Sums of squares for a spin-½ chain with XZ and X terms

Each site n ∈ ℤ has a spin ½, with Pauli matrices Xₙ, Yₙ, Zₙ, and

H = Σₙ [XₙZₙ₊₁ − 1.5 Xₙ].

Bound the ground-state energy per site, e, by writing H as a constant plus squares.

Bounds are rounded outwards (lower ones down, upper ones up), but values after ≈ are rounded to the nearest. Gaps come from the printed numbers.

Term by term, e ≥ −2.5. Anticommuting terms do better: (X₁Z₂ − 1.5X₂)² = 3.25, so e ≥ −√3.25 ≥ −1.803.

A square A†A has a nonnegative mean, and a Pauli string's lies in [−1, 1]. Write ≃ for equality once summed over translates.
A = 6 − 2X₁ − 7X₂ + 7iY₂ − 6Z₂ + 2X₁Z₂ has A†A = 178 − 48X₁ − 168X₂ + 18Z₂ + 56X₁X₂ + 48X₁Z₂ ≃ 178 − 216X₁ + 18Z₁ + 56X₁X₂ + 48X₁Z₂.
B = 11 − 8X₂ + 2Z₂ − 2iY₃ + 3X₁Z₂ + 3X₂Z₃ has B†B = 211 + 12X₁ − 176X₂ + 44Z₂ − 48Z₃ + 66X₁Z₂ − 12X₂X₃ + 66X₂Z₃ ≃ 211 − 164X₁ − 4Z₁ − 12X₁X₂ + 132X₁Z₂.
The summand of H is then ≃ (1/642) A†A + (3/428) B†B − 2255/1284 − (3/214) X₁ − (1/321) X₁X₂, so e ≥ −2255/1284 − 3/214 − 1/321 = −759/428 ≈ −1.7734.

Matrix-product states of bond dimension χ give e ≤ −1.765113 (χ = 2) and −1.765119 (χ = 4 to 32). From its unrounded means, the best has ⟨A†A⟩ = 1.136 and ⟨B†B⟩ = 0.583. With their weights these contribute 0.00177 + 0.00409 = 0.00586 to its excess of about 0.00825 over −759/428, and the leftover strings the rest. The best product state found has −1.742497, which puts the correlation energy at about 0.022622. Gaps to −1.765119 below are fractions of that.

A semidefinite program finds the best squares built from all strings, of limited length, in a window of sites, with leftover terms of H bounded by their size:

most factors | most sites spanned | window | strings | e ≥ | gap | time
1 | 1 | 4 | 13 | −1.7735 | 37% | 0.02 s
1 | 1 | 12 | 37 | −1.7726 | 33% | 0.02 s
2 | 2 | 4 | 40 | −1.76530 | 0.80% | 0.02 s
2 | 2 | 10 | 112 | −1.765124 | 0.022% | 0.3 s
2 | 3 | 6 | 100 | −1.765123 | 0.018% | 0.2 s

So −1.765123 ≤ e ≤ −1.765119. The lower bound comes from the row (2, 3, 6), by a separate certificate that is not printed.

uncertified mean | best row's optimum | trial state
XₙZₙ₊₁ | −0.442 | −0.442
Xₙ | 0.882 | 0.882
Zₙ | −0.440 | −0.440
XₙXₙ₊₁ | 0.765 | 0.765